Building Bazley's bound for ¹A₁′, ³E₁′ and ¹E₁′ in HeH₅⁵⁺ (centred pentagon, R = 2 bohr)

Two electrons move in the continuum around fixed nuclei: H(1), H(2), H(3), H(4) and H(5) go round a regular pentagon, at a distance R from He at its centre, where R = 2. In atomic units Ĥ = h₁ + h₂ + 1/r₁₂, with h = −∇²/2 − 2/r_He − 1/r_H(1) − 1/r_H(2) − 1/r_H(3) − 1/r_H(4) − 1/r_H(5). Energies omit the nuclear repulsion, 5·2/2 + 5·1/2.351 + 5·1/3.804 ≈ 8.441. The point group is D5h, with He at (0, 0, 0) and H(1) at (2.00, 0, 0) and the others placed by symmetry. In each of the sectors ¹A₁′ (totally symmetric), ³E₁′ (transforming like x) and ¹E₁′, the levels are E₀ ≤ E₁ ≤ …, with each multiplet counted once. Which configurations carry the lower bound on E₀?

Bounds are rounded outwards (lower ones down, upper ones up). Gaps and percentages come from the printed numbers.

The states of h below −1.25 are counted by the eigenvalues above 1 of its Birman–Schwinger kernel. Expanding that in 1710 Sturmians, with a bound on the rest, shows that eigenvalue number 24 is at most 0.961, so there are only 23: 4×a₁′ + 3×e₁′ + 3×a₂″ + 3×e₂′ + e₁″ + e₂″. Gaussian orbitals |i⟩ approximate those, and e₁″ + 2×a₁′ + e₁′ + e₂′ + a₂″ more, marked °, allow for correlation. Bounds on their residuals prove h ≥ Σ eᵢ|i⟩⟨i| − 1.25(1 − P), where P projects on all 32. These are the main ones used below, with their radius about the centre of charge, their mean inverse distance from each kind of centre (which shows where they sit) and their e:

orbital | √⟨r²⟩ | ⟨1/r_He⟩ | ⟨1/r_H(1)⟩ | e
1a₁′ | 0.869 | 1.99 | 0.50 | −4.507
1e₁′ | 1.86 | 0.66 | 0.55 | −3.010
2a₁′ | 2.09 | 0.81 | 0.54 | −2.795
1a₂″ | 1.79 | 0.72 | 0.43 | −2.527
1e₂′ | 2.3 | 0.50 | 0.56 | −2.398
1e₁″ | 2.5 | 0.47 | 0.40 | −1.875
3a₁′ | 2.5 | 0.52 | 0.38 | −1.854
2e₁′ | 2.8 | 0.55 | 0.41 | −1.772
4a₁′ | 3.6 | 0.48 | 0.33 | −1.556
3e₁′ | 3.3 | 0.36 | 0.35 | −1.377
2e₁″° | 2.7 | 0.57 | 0.39 | −1.111
4e₁′° | 2.6 | 0.76 | 0.50 | −1.035
6a₁′° | 2.3 | 1.57 | 0.50 | −0.691

Without repulsion a configuration has its bare energy, the sum of its e. A state with an electron outside P is only known to lie above −4.507 − 1.25 = −5.757, a ceiling on every bound from these orbitals. Bazley's projection restores part of the repulsion: by Cauchy–Schwarz, 1/r₁₂ is at least the operator that is (Q r₁₂ Q)⁻¹ on a set Q of configurations and 0 elsewhere, so that replacement lowers every level. A bound is set either by an eigenvalue of the matrix inside Q or by something left outside. Q starts from the lowest configuration. Each later step adds the lowest one outside if that holds the bound down, and otherwise the one that gains most at that step. The first few give a certificate: with their bare energies D on a diagonal and a rounded matrix M ≥ Q r₁₂ Q, completing squares in D + M⁻¹ − x leaves as many negative ones as there are eigenvalues below x. That is done with the exact M⁻¹ and shown rounded, without terms under 0.0005, and rounding M and x can leave it a little below the table's row for the same configurations. The conclusions use each table's last row, and not these short certificates.

¹A₁′ has 6·7/2 (a₁′⊗a₁′) + 4·5/2 (e₁′⊗e₁′) + 4·5/2 (a₂″⊗a₂″) + 4·5/2 (e₂′⊗e₂′) + 2·3/2 (e₁″⊗e₁″) + 1·2/2 (e₂″⊗e₂″) = 55 configurations. From above, 64 correlated Gaussians give −7.9186, which leaves 1.0954 to recover from bare (1a₁′)².

added to Q | its bare energy | bound set by | E₀ ≥ | recovered
(1a₁′)² | −4.507 − 4.507 = −9.014 | Q's matrix | −8.104 | 83.1%
1a₁′ 2a₁′ | −4.507 − 2.795 = −7.302 | Q's matrix | −8.064 | 86.7%
1a₁′ 6a₁′° | −4.507 − 0.691 = −5.198 | Q's matrix | −8.056 | 87.5%
1a₁′ 4a₁′ | −4.507 − 1.556 = −6.063 | Q's matrix | −8.042 | 88.7%
1a₁′ 3a₁′ | −4.507 − 1.854 = −6.361 | Q's matrix | −8.037 | 89.2%
(1e₁′)² | −3.010 − 3.010 = −6.020 | Q's matrix | −8.033 | 89.6%
1e₁′ 2e₁′ | −3.010 − 1.772 = −4.782 | Q's matrix | −8.029 | 89.9%
all 55 |  | Q's matrix | −7.990 | 93.5%

For the first three, with x = −8.057:

rows of M | rows of M⁻¹, to four decimals | diagonal of D + M⁻¹ − x
1.100  −0.397  −0.113 | 0.9912  0.2031  0.0853 | 0.0342
−0.397  2.063  −0.300 | 0.2031  0.5370  0.0908 | 1.2920
−0.113  −0.300  2.028 | 0.0853  0.0908  0.5113 | 3.3703

The quadratic form is about 3.370(v₃ + 0.025v₁ + 0.027v₂)² + 1.290(v₂ + 0.156v₁)² + 0.0007v₁². Outside Q nothing is below 1a₁′ 3a₁′ at −6.361, so E₀ ≥ −8.057, against the table's −8.056.

³E₁′ has 6·4 (a₁′⊗e₁′) + 4·4 (e₁′⊗e₂′) + 4·2 (a₂″⊗e₁″) + 4·3/2 (e₂′⊗e₂′) + 2·1 (e₁″⊗e₂″) = 56 configurations. From above, 128 correlated Gaussians give −6.9755, which leaves 0.5415 to recover from bare 1a₁′ 1e₁′.

added to Q | its bare energy | bound set by | E₀ ≥ | recovered
1a₁′ 1e₁′ | −4.507 − 3.010 = −7.517 | Q's matrix | −7.027 | 90.5%
1a₁′ 2e₁′ | −4.507 − 1.772 = −6.279 | Q's matrix | −7.014 | 92.9%
1e₁′ 2a₁′ | −3.010 − 2.795 = −5.805 | Q's matrix | −7.005 | 94.6%
2a₁′ 2e₁′ | −2.795 − 1.772 = −4.567 | Q's matrix | −7.002 | 95.1%
1e₁′ 1e₂′ | −3.010 − 2.398 = −5.408 | Q's matrix | −6.999 | 95.7%
1a₁′ 4e₁′° | −4.507 − 1.035 = −5.542 | Q's matrix | −6.997 | 96.0%
2a₁′ 4e₁′° | −2.795 − 1.035 = −3.830 | Q's matrix | −6.995 | 96.4%
all 56 |  | Q's matrix | −6.986 | 98.1%

For the first three, with x = −7.009:

rows of M | rows of M⁻¹, to four decimals | diagonal of D + M⁻¹ − x
2.05  −0.46  −0.38 | 0.5186  0.0851  0.0629 | 0.0106
−0.46  2.75  0.07 | 0.0851  0.3778  0.0019 | 1.1078
−0.38  0.07  3.04 | 0.0629  0.0019  0.3368 | 1.5408

The quadratic form is about 1.541(v₃ + 0.041v₁ + 0.001v₂)² + 1.108(v₂ + 0.077v₁)² + 0.0015v₁². Outside Q nothing is below 1a₁′ 3e₁′ at −5.884, so E₀ ≥ −7.009, against the table's −7.005.

¹E₁′ has 6·4 (a₁′⊗e₁′) + 4·4 (e₁′⊗e₂′) + 4·2 (a₂″⊗e₁″) + 4·5/2 (e₂′⊗e₂′) + 2·1 (e₁″⊗e₂″) + 1·2/2 (e₂″⊗e₂″) = 61 configurations. From above, 128 correlated Gaussians give −6.8848, which leaves 0.6322 to recover from bare 1a₁′ 1e₁′.

added to Q | its bare energy | bound set by | E₀ ≥ | recovered
1a₁′ 1e₁′ | −4.507 − 3.010 = −7.517 | Q's matrix | −6.962 | 87.8%
1a₁′ 2e₁′ | −4.507 − 1.772 = −6.279 | Q's matrix | −6.936 | 91.9%
1a₁′ 4e₁′° | −4.507 − 1.035 = −5.542 | Q's matrix | −6.927 | 93.3%
1e₁′ 1e₂′ | −3.010 − 2.398 = −5.408 | Q's matrix | −6.921 | 94.3%
1a₂″ 1e₁″ | −2.527 − 1.875 = −4.402 | Q's matrix | −6.919 | 94.6%
1a₂″ 2e₁″° | −2.527 − 1.111 = −3.638 | Q's matrix | −6.918 | 94.7%
1e₂′ 2e₁′ | −2.398 − 1.772 = −4.170 | Q's matrix | −6.916 | 95.1%
all 61 |  | Q's matrix | −6.908 | 96.3%

For the first three, with x = −6.928:

rows of M | rows of M⁻¹, to four decimals | diagonal of D + M⁻¹ − x
1.800  −0.576  −0.170 | 0.6177  0.1644  0.1009 | 0.0287
−0.576  2.674  −0.830 | 0.1644  0.4628  0.1722 | 1.1118
−0.170  −0.830  2.393 | 0.1009  0.1722  0.4848 | 1.8708

The quadratic form is about 1.871(v₃ + 0.054v₁ + 0.092v₂)² + 1.096(v₂ + 0.142v₁)² + 0.0013v₁². Outside Q nothing is below 1a₁′ 3e₁′ at −5.884, so E₀ ≥ −6.928, against the table's −6.927.

Taking out of the full Q every configuration with an orbital of one symmetry lowers the bounds by:

orbitals | ¹A₁′ | ³E₁′ | ¹E₁′
a₁′ | 1.024 (to bare (1a₁′)²) | 0.531 (to bare 1a₁′ 1e₁′) | 0.609 (to bare 1a₁′ 1e₁′)
e₁′ | 0.024 | 0.531 (to bare 1a₁′ 1e₁′) | 0.609 (to bare 1a₁′ 1e₁′)
e₂′ | 0.001 | 0.006 | 0.013
a₂″ | 0.011 | 0.002 | 0.004
e₁″ | 0.001 | 0.002 | 0.004
e₂″ | under 0.001 | under 0.001 | under 0.001

The full bounds took 63 s. In the vector that attains each (uncertified), the slack comes from the projected repulsion and from replacing h by e. Those two parts reach from the unrounded bound up to that vector's own true energy, and so need not add up to the gap to the Gaussians' upper bound. That gap is also given relative to the ionization energy (the ion's ground energy, from a separate trial function, less this level's upper bound: −4.506 + 7.918 = 3.412 for ¹A₁′, −4.506 + 6.975 = 2.469 for ³E₁′, −4.506 + 6.884 = 2.378 for ¹E₁′).

sector | leading weights | true − projected repulsion | ⟨h₁ + h₂⟩ − bare | gap
¹A₁′ | (1a₁′)² 0.958, 1a₁′ 2a₁′ 0.035 | 1.0283 − 0.9425 = 0.0858 | 0.0031 | 0.0714 (2.1%)
³E₁′ | 1a₁′ 1e₁′ 0.987, 1a₁′ 2e₁′ 0.0085, 1e₁′ 2a₁′ 0.0025 | 0.5226 − 0.5124 = 0.0102 | 0.0016 | 0.0105 (0.43%)
¹E₁′ | 1a₁′ 1e₁′ 0.974, 1a₁′ 2e₁′ 0.021, 1a₁′ 4e₁′° 0.0017 | 0.6015 − 0.5737 = 0.0278 | 0.0023 | 0.0232 (0.98%)